Th³⁰⁺ with a weaker or stronger exclusion principle

The thorium ion Th³⁰⁺ has 60 electrons and a fixed nucleus, with H = Σᵢ(−½∇ᵢ² − 90/rᵢ) + W (continuum, nonrelativistic, atomic units), where W sums 1/rᵢⱼ over 1770 pairs. Suppose that the electrons were fermions with g spin states: g = 2 is the real case, and g = 60 has the same lowest energy as bosons. Bound the lowest energy E(g) for g = 1, 2, 5, 6, 8 and 60.

Bounds on energies and on their ratios are rounded outwards (lower ones down, upper ones up). Gaps and percentages come from the printed numbers.

Without W, shell n holds gn² particles at −4050/n²:

g | shell populations | Σ 1/(2n²) | E(g) ≥
1 | 1, 4, 9, 16, 25, 5 | 185/72 | −20813
2 | 2, 8, 18, 32 | 4 | −32400
5 | 5, 20, 35 | 125/18 | −56250
6 | 6, 24, 30 | 23/3 | −62100
8 | 8, 32, 20 | 82/9 | −73800
60 | 60 | 30 | −243000

Smearing the 60 electrons to Gaussians of width s lowers their repulsion, and their difference from a screening charge (charges q shaped like exp(−r²/a²)) has a positive Coulomb energy. Dropping that square gives Onsager's inequality W ≥ Σᵢu(rᵢ) − D, with u(r) = maxₛ[Σq erf(r/√(a² + s²))/r − 1/(√(2π)s)] and D = ΣΣqq′/√(π(a² + a′²)). That leaves independent electrons, whose lowest levels we add up. This holds for every g, with g(2l + 1) places in each level of −½∇² − 90/r + u.

For g = 1, (q, a) = (2.3, 0.029), (8, 0.09), (18.4, 0.23), (30.9, 0.53) gives D ≤ 4540.86 and, per electron, the lower bounds 1s −3750.05, 2s −756.96, 2p³ −747.40, 3s −248.24, 3p³ −242.47, 3d⁵ −231.10, 4s −98.66, 4p³ −95.34, 4d⁵ −88.85, 4f⁷ −79.57, 5s −46.19, 5p³ −44.37, 5d⁵ −40.87, 5f⁷ −35.91, 5g⁹ −29.72, 6s −26.13, 6p³ −25.18, 6d −23.36, so E(1) ≥ −11293.81 − 4540.86 ≥ −15835. Hartree–Fock for 1s 2s 2p³ 3s 3p³ 3d⁵ 4s 4p³ 4d⁵ 4f⁷ 5s 5p³ 5d⁵ 5f⁷ 5g⁹ 6s 6p³ 6d gives E(1) ≤ −15662.

For g = 2, (q, a) = (1.6, 0.016), (6.3, 0.046), (15.4, 0.12), (36.3, 0.3) gives D ≤ 7284.43 (the unrounded sum of self-energies near 63.8, 344, 788, 1752 and cross terms near 234, 230, 218, 852, 850, 1952) and, per electron, the lower bounds 1s² −3588.15, 2s² −650.80, 2p⁶ −632.02, 3s² −187.49, 3p⁶ −178.06, 3d¹⁰ −160.07, 4s² −69.85, 4p⁶ −65.41, 4d¹⁰ −57.02, 4f¹⁴ −45.32, so E(2) ≥ −17050.90 − 7284.43 ≥ −24336. Hartree–Fock for [Kr] 4d¹⁰ 4f¹⁴ gives E(2) ≤ −23966.

For g = 5, (q, a) = (3.8, 0.013), (14.9, 0.047), (20.2, 0.13), (21, 0.21) gives D ≤ 12854.17 and, per electron, the lower bounds 1s⁵ −3271.33, 2s⁵ −491.92, 2p¹⁵ −453.26, 3s⁵ −126.05, 3p¹⁵ −112.19, 3d¹⁵ −87.63, so E(5) ≥ −29242.70 − 12854.17 ≥ −42097. Hartree–Fock for 1s⁵ 2s⁵ 2p¹⁵ 3s⁵ 3p¹⁵ 3d¹⁵ gives E(5) ≤ −41270.

For g = 6, (q, a) = (2.5, 0.01), (4.4, 0.023), (19.4, 0.056), (33.3, 0.18) gives D ≤ 14071.06 and, per electron, the lower bounds 1s⁶ −3194.97, 2s⁶ −466.24, 2p¹⁸ −422.31, 3s⁶ −121.72, 3p¹⁸ −107.43, 3d⁶ −83.46, so E(6) ≥ −32733.66 − 14071.06 ≥ −46805. Hartree–Fock for 1s⁶ 2s⁶ 2p¹⁸ 3s⁶ 3p¹⁸ 3d⁶ gives E(6) ≤ −45857.

For g = 8, (q, a) = (3.4, 0.0097), (5.1, 0.022), (27, 0.059), (24.2, 0.19) gives D ≤ 17041.83 and, per electron, the lower bounds 1s⁸ −3048.09, 2s⁸ −412.26, 2p²⁴ −360.04, 3s⁸ −111.70, 3p¹² −96.92, so E(8) ≥ −38380.40 − 17041.83 ≥ −55423. Hartree–Fock for 1s⁸ 2s⁸ 2p²⁴ 3s⁸ 3p¹² gives E(8) ≤ −54223.

For g = 60, (q, a) = (2.4, 0.0053), (17.1, 0.011), (28, 0.02), (12.4, 0.035) gives D ≤ 76745.60 (the unrounded sum of self-energies near 434, 10605, 15639, 1753 and cross terms near 3793, 3665, 949, 23670, 6522, 9719) and, per electron, the lower bounds 1s⁶⁰ −1403.48, so E(60) ≥ −84208.80 − 76745.60 ≥ −160955. Hartree–Fock for 1s⁶⁰ gives E(60) ≤ −155131. By hand, 60 copies of exp(−ζr) with ζ = 90 − 5 × 59/16 = 71.5625 give −60ζ²/2 ≤ −153635.

Each gap, split by evaluating the steps in the determinant, against its exchange and self-interaction energy X (uncertified):

g | gap | gap/upper bound's size | smearing loss | dropped square | the rest | X | gap/X
1 | 173 | 1.1% | 63 | 108 | 2 | 302 | 0.57
2 | 370 | 1.5% | 162 | 205 | 3 | 387 | 0.96
5 | 827 | 2.0% | 371 | 450 | 6 | 521 | 1.6
6 | 948 | 2.1% | 421 | 520 | 7 | 544 | 1.7
8 | 1200 | 2.2% | 525 | 666 | 9 | 602 | 2.0
60 | 5824 | 3.8% | 2276 | 3501 | 47 | 1289 | 4.5

Thomas–Fermi theory would make E proportional to g^(2/3), which ratios of the bounds can test.

g | (g/2)^(2/3) | E(g)/E(2), certified | that scaling is
1 | 0.630 | 0.643 to 0.661 | too small
5 | 1.842 | 1.695 to 1.757 | too large
6 | 2.080 | 1.884 to 1.953 | too large
8 | 2.520 | 2.228 to 2.313 | too large
60 | 9.655 | 6.374 to 6.716 | too large

So the exclusion principle costs Th³⁰⁺ between 130795 and 136989 hartree.